Order of two Bloch levels at k = (1, 0) in a centred rectangular lattice with plane group cm

A particle in the infinite continuum has H = −∇² + V, with

V = −0.4 C₁ − 0.4 C₂ − 0.2 C₃
C₁ = cos x sin y
C₂ = cos 2x
C₃ = sin 2y

The coordinates are the phases bᵢ·r of the conventional cell's reciprocal basis, so ∇² = ∂x² + 2∂y², with energies in units of ħ²b₁²/2m. Reciprocal vectors G = (h, j) have integer entries with h + j even, and |G|² = h² + 2j².

At Bloch vector k = (1, 0), sector A is even under (x, y) → (−x, y). Sector B is odd under (−x, y). Bound their lowest levels, E_A and E_B, and Δ = E_B − E_A.

Bounds are rounded outwards (lower ones down, upper ones up). Percentages, and bounds on Δ for this V, come from the printed numbers.

Term by term V ≥ −(0.4×1 + 0.4×1 + 0.2×1) = −1, and subdividing the cell proves V ≥ v = −0.92.

Sector A has symmetrized waves of kinetic energy 1, 2, 2, …, of which eight are needed.

function | kinetic energy t | mean square
f₁ = cos x | 1 | 1/2
f₂ = cos y | 2 | 1/2
f₃ = sin y | 2 | 1/2
f₄ = cos 2x sin y | 6 | 1/4
f₅ = cos 3x | 9 | 1/2
f₆ = cos x cos 2y | 9 | 1/4
f₇ = cos x sin 2y | 9 | 1/4
f₈ = cos 3y | 18 | 1/2

C₁f₁ = (1/2) f₃ + (1/2) f₄
C₂f₁ = (1/2) f₁ + (1/2) f₅
C₃f₁ = f₇
Vf₁ = −0.2 f₁ − 0.2 f₃ − 0.2 f₄ − 0.2 f₅ − 0.2 f₇
C₁f₃ = (1/2) f₁ − (1/2) f₆
C₂f₃ = f₄
C₃f₃ = (1/2) f₂ − (1/2) f₈
Vf₃ = −0.2 f₁ − 0.1 f₂ − 0.4 f₄ + 0.2 f₆ + 0.1 f₈

So f₁ has energy θ = 1 − 0.2 = 0.8, and squared couplings (after normalization) w₃ = 0.2² = 0.04, w₄ = 0.2²/2 = 0.02, w₅ = 0.2² = 0.04 and w₇ = 0.2²/2 = 0.02. Orthogonal to f₁ and f₃, H ≥ t + v ≥ 2 − 0.92 = 1.08. So E = 0.75 is a lower bound if the Schur complement of H − E on f₁ and f₃ is nonnegative. Each other function lowers that by at most the product of its couplings over t + v − E, which leaves 1/2 × [[a, b], [b, c]], with
a = 0.05 − 0.02/4.33 − 0.06/7.33 ≥ 0.0371
c = 1.25 − 0.01/0.33 − 0.08/4.33 − 0.02/7.33 − 0.01/16.33 ≥ 1.1978
|b| = |−0.2 − 0.04/4.33| ≤ 0.2093
As a > 0 and ac ≥ b², E_A ≥ 0.75. From above, f₁ + u f₃ has energy (0.8 − 0.4 u + 2 u²)/(1 + u²), and u = 0.16 gives E_A ≤ 0.768.

Sector B starts at t = 1, 6, 6, …, of which seven are needed.

function | t | mean square
g₁ = sin x | 1 | 1/2
g₂ = sin 2x sin y | 6 | 1/4
g₃ = sin 3x | 9 | 1/2
g₄ = sin x sin 2y | 9 | 1/4
g₅ = sin 3x sin 2y | 17 | 1/4
g₆ = sin 4x sin y | 18 | 1/4
g₇ = sin 5x | 25 | 1/2

C₁g₁ = (1/2) g₂
C₂g₁ = −(1/2) g₁ + (1/2) g₃
C₃g₁ = g₄
Vg₁ = 0.2 g₁ − 0.2 g₂ − 0.2 g₃ − 0.2 g₄
C₁g₃ = (1/2) g₂ + (1/2) g₆
C₂g₃ = (1/2) g₁ + (1/2) g₇
C₃g₃ = g₅
Vg₃ = −0.2 g₁ − 0.2 g₂ − 0.2 g₅ − 0.2 g₆ − 0.2 g₇

Here θ = 1 + 0.2 = 1.2, and w₂ = 0.2²/2 = 0.02, w₃ = 0.2² = 0.04 and w₄ = 0.2²/2 = 0.02. Keeping g₁ and g₃, with E = 1.1865 below 6 − 0.92:
a = 0.0135 − 0.02/3.8935 − 0.02/6.8935 ≥ 0.00546
c = 7.8135 − 0.02/3.8935 − 0.02/14.8935 − 0.02/15.8935 − 0.04/22.8935 ≥ 7.80401
|b| = |−0.2 − 0.02/3.8935| ≤ 0.20514
As a > 0 and ac ≥ b², E_B ≥ 1.1865. From above, g₁ + u g₃ has energy (1.2 − 0.4 u + 9 u²)/(1 + u²), and u = 0.026 gives E_B ≤ 1.1949.

So far 0.4185 ≤ Δ ≤ 0.4449, which already puts A lower. Now let P project on a sector's n functions of least kinetic energy, listed above or not. Ritz's upper bound ignores the rest. Schur's lower bound keeps the couplings to them, but lowers V to −0.92 among them. Aronszajn's lowers W = V + 0.92 ≥ 0 to WP(PWP)⁻¹PW, and also bounds the second level, which Temple's inequality needs.

sector | n | Ritz (upper) | Schur | Aronszajn | Temple | (upper − best lower)/splitting | time
A | 1 | 0.80 | 0.68 | 0.69 | 0.37 | 25% | 3 ms
A | 3 | 0.768 | 0.751 | 0.751 | 0.683 | 3.9% | 3 ms
A | 8 | 0.753180 | 0.753142 | 0.753143 | 0.752641 | 0.0085% | 4 ms
A | 21 | 0.75314429 | 0.75314428 | 0.75314428 | 0.75314422 | 2.3×10⁻⁶% | 5 ms
B | 1 | 1.200 | 1.186 | 1.186 | 1.179 | 3.2% | 4 ms
B | 3 | 1.1959 | 1.1868 | 1.1869 | 1.1826 | 2.1% | 3 ms
B | 8 | 1.1879994 | 1.1879909 | 1.1879909 | 1.1879677 | 0.0020% | 3 ms

Hence 0.43484661 ≤ Δ ≤ 0.43485512, and A is lower. Among all the levels at this k (uncertified), E_A is band 1 and E_B is band 2.

First-order perturbation theory gives Δ = 0.4. Second order gives 0.8 − 0.04/1 − 0.02/5 − 0.06/8 ≈ 0.74850 for A, which is provably too low, by about 1.1% of |Δ|. For B it gives 1.2 − 0.02/5 − 0.06/8 ≈ 1.18850, which is provably too high, by about 0.12% of |Δ|.

By Hellmann–Feynman, ⟨C⟩ is a level's slope in that term's amplitude. The means in the converged states are uncertified, and the last column is proved.

term | mean in f₁ | in state A | in g₁ | in state B | Δ without the term
C₁ | 0 | 0.19 | 0 | 0.02 | [0.399, 0.400]
C₂ | 1/2 | 0.52 | −1/2 | −0.47 | [0.0388, 0.0389]
C₃ | 0 | 0.03 | 0 | 0.03 | [0.434, 0.435]